Kambe's coupling scheme for a Heisenberg magnet on two triangles that share a side

Site i has spin sᵢ and spin vector Sᵢ (ħ = 1). Find the lowest eigenvalue E₀, and the fields h at which the magnetization jumps when −hΣᵢ Sᵢᶻ is added, for
  (a) H = S₁·S₃ + S₁·S₄ + S₂·S₃ + S₂·S₄ − S₃·S₄, with all spins 1/2
  (b) H = 3S₁·S₃ + 3S₁·S₄ + 3S₂·S₃ + 3S₂·S₄ + 4S₃·S₄, with spin 1/2 on sites 1 and 2; 1 on sites 3 and 4
  (c) H = 3S₁·S₃ + 3S₁·S₄ + 3S₂·S₃ + 3S₂·S₄ − 2S₃·S₄, with all spins 1
  (d) H = 2S₁·S₃ + 2S₁·S₄ + 2S₂·S₃ + 2S₂·S₄ − S₃·S₄, with all spins 1/2

(a) Let A = S₁ + S₂, B = S₃ + S₄, S = A + B. Then
  H = −S₃·S₄ + A·B = −(1/2)A² − B² + (1/2)S² + 3/4.
These squares commute, a group of spin p has the square p(p + 1), and only the triangle rule ties their spins. For each spin of each group, keep the least sum of the terms within it, with the spins of its two parts that reach it:
  For A, spin 0 gives 0; 1 gives −1
  For B, spin 0 gives 0; 1 gives −2
  For S, spin 0 from (1, 1) gives −1 − 2 = −3; 1 from (1, 1) gives −1 − 2 + 1 = −2; 2 from (1, 1) gives −1 − 2 + 3 = 0

So E₀ = −3 + 3/4 = −9/4, at total spin 0. Every square is at its own optimum. The slopes of the lower convex hull of the last line are the fields: the magnetization jumps to 1 at h = 1 and to 2 at h = 2.

(b) With the same groups,
  H = 4S₃·S₄ + 3A·B = −(3/2)A² + (1/2)B² + (3/2)S² − 8.
The least partial sums are
  For A, spin 0 gives 0; 1 gives −3
  For B, spin 0 gives 0; 1 gives 1; 2 gives 3
  For S, spin 0 from (1, 1) gives −3 + 1 = −2; 1 from (1, 0) gives −3 + 3 = 0; 2 from (1, 1) gives −3 + 1 + 9 = 7; 3 from (1, 2) gives −3 + 3 + 18 = 18

So E₀ = −2 − 8 = −10, at total spin 0. Minimizing each square separately would give −11, 10% too low. The magnetization jumps to 1 at h = 2, to 2 at h = 7 and to 3 at h = 11.

(c) With the same groups,
  H = −2S₃·S₄ + 3A·B = −(3/2)A² − (5/2)B² + (3/2)S² + 4.
The least partial sums are
  For A, spin 0 gives 0; 1 gives −3; 2 gives −9
  For B, spin 0 gives 0; 1 gives −5; 2 gives −15
  For S, spin 0 from (2, 2) gives −9 − 15 = −24; 1 from (2, 2) gives −9 − 15 + 3 = −21; 2 from (2, 2) gives −9 − 15 + 9 = −15; 3 from (2, 2) gives −9 − 15 + 18 = −6; 4 from (2, 2) gives −9 − 15 + 30 = 6

So E₀ = −24 + 4 = −20, at total spin 0. Every square is at its own optimum. The magnetization jumps to 1 at h = 3, to 2 at h = 6, to 3 at h = 9 and to 4 at h = 12.

(d) With the same groups,
  H = −S₃·S₄ + 2A·B = −A² − (3/2)B² + S² + 3/4.
The least partial sums are
  For A, spin 0 gives 0; 1 gives −2
  For B, spin 0 gives 0; 1 gives −3
  For S, spin 0 from (1, 1) gives −2 − 3 = −5; 1 from (1, 1) gives −2 − 3 + 2 = −3; 2 from (1, 1) gives −2 − 3 + 6 = 1

So E₀ = −5 + 3/4 = −17/4, at total spin 0. Every square is at its own optimum. The magnetization jumps to 1 at h = 2 and to 2 at h = 4.